Free energy of a sixteen-vertex model on the square lattice

Each edge of the infinite square lattice is empty (0) or carries a bond (1). A vertex has Boltzmann weight 1 with no bond, two bonds at a right angle or three bonds; 3 with one bond or four bonds; and is otherwise forbidden. Bound κ = lim Z^(1/N), where Z sums these weights on a rectangle of N vertices, with the outgoing edges free. The free energy per vertex is −kT ln κ.

Bounds are rounded outwards (lower ones down, upper ones up), and the gaps between them come from the printed numbers.

Let λₙ and μₙ be the growth factors of Z per row on an open strip and on a cylinder, with rows of n vertices. Building Z column by column instead uses a matrix S that is symmetric, because the weights are mirror symmetric. Rayleigh's principle for S, with half of a strip as trial vector, gives κ^(n−m) ≥ λₙ/λₘ for even m < n, and tr Sⁿ gives κⁿ ≤ μₙ for even n (Calkin–Wilf).

Each growth factor is the top eigenvalue of a transfer matrix T, in which a row stands for the n edges that lead to the next. Rows equivalent under spatial symmetry form one class. Entry (i, j) sums the weights of all rows of class j that can follow one of class i. Rows that are forbidden, or that nothing can follow, are left out.

With no vertices a row is one free edge, so λ₀ = 2.
Strip of 1, on 0, 1: T = [7 6; 6 5], so λ₁ = 6 + √37 ≈ 12.083.
Strip of 2, on 00, 01, 11: T = [25 44 20; 22 36 12; 20 24 17] has the characteristic factor x³ − 78x² + 281x + 1636, so λ₂ ≈ 73.898.
Cylinder of 2, joined both ways round, on 00, 01, 11: T = [19 18 12; 9 18 5; 12 10 11] has the characteristic factor x³ − 48x² + 393x − 598, so μ₂ ≈ 38.096.
Strip of 3, on 000, 001, 010, 011, 101, 111: T = [88 152 81 148 64 68; 76 125 74 111 58 38; 81 148 51 76 68 28; 74 111 38 83 38 42; 64 116 68 76 25 27; 68 76 28 84 27 56] maps (23, 19, 18, 15, 15, 13) to (10434, 8484, 8117, 6856, 6766, 5905), so 8484/19 ≤ λ₃ ≤ 6856/15. Numerically, λ₃ ≈ 451.63.
Cylinder of 3, on 000, 001, 011, 111: T = [28 135 102 40; 45 101 84 14; 34 84 47 19; 40 42 57 36] maps (19, 16, 12, 11) to (4356, 3633, 2763, 2512), so 3633/16 ≤ μ₃ ≤ 2763/12. Numerically, μ₃ ≈ 228.45.
Strip of 4, on 0000, 0001, 0010, 0011, 0101, 0110, 0111, 1001, 1011, 1111: T = [313 548 558 508 468 274 504 244 424 232; 274 449 488 363 428 252 372 166 330 128; 279 488 469 398 438 136 220 212 372 88; 254 363 398 440 280 100 239 130 324 134; 234 428 438 280 310 120 174 200 184 64; 274 504 272 200 240 178 272 232 176 104; 252 372 220 239 174 136 285 128 198 138; 244 332 424 260 400 232 256 178 212 74; 212 330 372 324 184 88 198 106 165 93; 232 256 176 268 128 104 276 74 186 185] maps (32, 26, 25, 21, 20, 20, 17, 21, 17, 15) to (88102, 71205, 69015, 58667, 55292, 55280, 47424, 57944, 46700, 40931), so 40931/15 ≤ λ₄ ≤ 58667/21. Numerically, λ₄ ≈ 2760.4.
Cylinder of 4, on 0000, 0001, 0011, 0101, 0111, 1111: T = [199 504 568 234 472 136; 126 488 370 235 339 46; 142 370 356 152 242 54; 117 470 304 154 142 29; 118 339 242 71 200 62; 136 184 216 58 248 119] maps (38, 29, 24, 23, 19, 17) to (52472, 40448, 33682, 32105, 26610, 23757), so 52472/38 ≤ μ₄ ≤ 33682/24. Numerically, μ₄ ≈ 1395.8.

Each eigenvalue lies between a Rayleigh quotient and the largest ratio (Tv)ᵢ/vᵢ of a positive vector (Collatz–Wielandt), and what follows uses those enclosures unrounded, or the exact values. The table takes the best m, and gives the least gap so far in ln κ over the estimated entropy, Δ ≈ 1.09 per vertex.
n | m | κ ≥ | κ ≤ | gap/Δ | time
1 | 0 | 6.0413 | – | – | <0.01 s
2 | 0 | 6.0785 | 6.1722 | 1.4% | <0.01 s
3 | 2 | 6.1115 | – | 0.91% | <0.01 s
4 | 2 | 6.11182 | 6.11234 | 0.0078% | <0.01 s
5 | 4 | 6.11206 | – | 0.0042% | <0.01 s
6 | 4 | 6.1120641 | 6.1120682 | 6.2×10⁻⁵% | <0.01 s
7 | 6 | 6.1120662 | – | 3.0×10⁻⁵% | <0.01 s
8 | 6 | 6.112066277 | 6.112066313 | 5.4×10⁻⁷% | <0.01 s

Parity matters here: λ₂/λ₁ = 6.1160 exceeds κ.

Altogether 1.8102648955 ≤ ln κ ≤ 1.8102649015. With all weights raised to the powers 1 ∓ 0.0002, μ₈ gives κ ≤ 6.111183968 and κ ≤ 6.112948860. As ln κ is convex in that power, chords to κ ≥ 6.112066277 bound its slope, the mean log weight per vertex: 0.72182 ≤ ⟨ln w⟩ ≤ 0.72195. So the entropy has 1.08831 ≤ ln κ − ⟨ln w⟩ ≤ 1.08845.